Nucleation of superconductivity in a film in a reversing magnetic field

The linearized Ginzburg–Landau operator H = −∂²/∂x² + (−i∂/∂y − A(x))² + V(x) acts in the continuum strip, with ψ = 0 at x = 0 and ∂ψ/∂x = 0 at x = 1.5. The field B = A′ is 1 for 0 < x < 1 and −0.5 for 1 < x < 1.5, and A(0) = 0. V is −0.5 for 0 < x < 1, and otherwise 0. Enclose E, the bottom of the spectrum.

Bounds are rounded outwards (lower ones down, upper ones up), and the parabolas' minima are rounded down. Gaps come from the printed numbers.

Here A = x and −½x + 1.5 in turn. For ψ = e^(iky)f(x), the potential for f is (A − k)² + V, with lowest level E(k).

From above, take f = 3x − x² on 0 < x < 1.5.
x | ∫f² | ∫f′² | ∫Af² | ∫A²f²
0 to 1 | 17/10 | 13/3 | 73/60 | 33/35
1 to 1.5 | 47/20 | 1/6 | 7853/3840 | 32107/17920
The best k is ⟨A⟩ ≈ 0.80536, with energy 1.1111 + 0.6752 − 0.6486 − 0.2099 (the last from V), so E ≤ 0.928.

A ranges from 0 to 1, and beyond those k the potential only rises. In between, E(k) − k² is a minimum of functions linear in k, so it's concave and lies above its chords. Fine step potentials bound E(k) at each node:
k | E(k) ≥ | parabola below E back to the last node (rounded) | its minimum
0 | 1.574 | – | –
1 | 0.955 | k² − 1.6190k + 1.5740 | 0.918 at 0.81
The weakest stretch, 0 to 1, gives E ≥ 0.918.

Finite elements at k = 0.811 give E ≤ 0.920492. Adding nodes where the bound is weakest, with each E(k) bounded to five places:
nodes | weakest k | lower | gap/max abs(B) | seconds
2 | 0.81 | 0.9193 | 0.0012 | 0.04
3 | 0.81 | 0.920454 | 3.8e-5 | 0.05
With 3 nodes, the parabolas stay above the unrounded upper bound outside [0.8, 1], so any minimizing k lies there.

At k = 0.811, ⟨x⟩ ≈ 1.04, ⟨(A − k)²⟩ ≈ 0.0243 and E″ ≈ 2.0, and the regions hold 0.4088 and 0.5912 of the state (uncertified).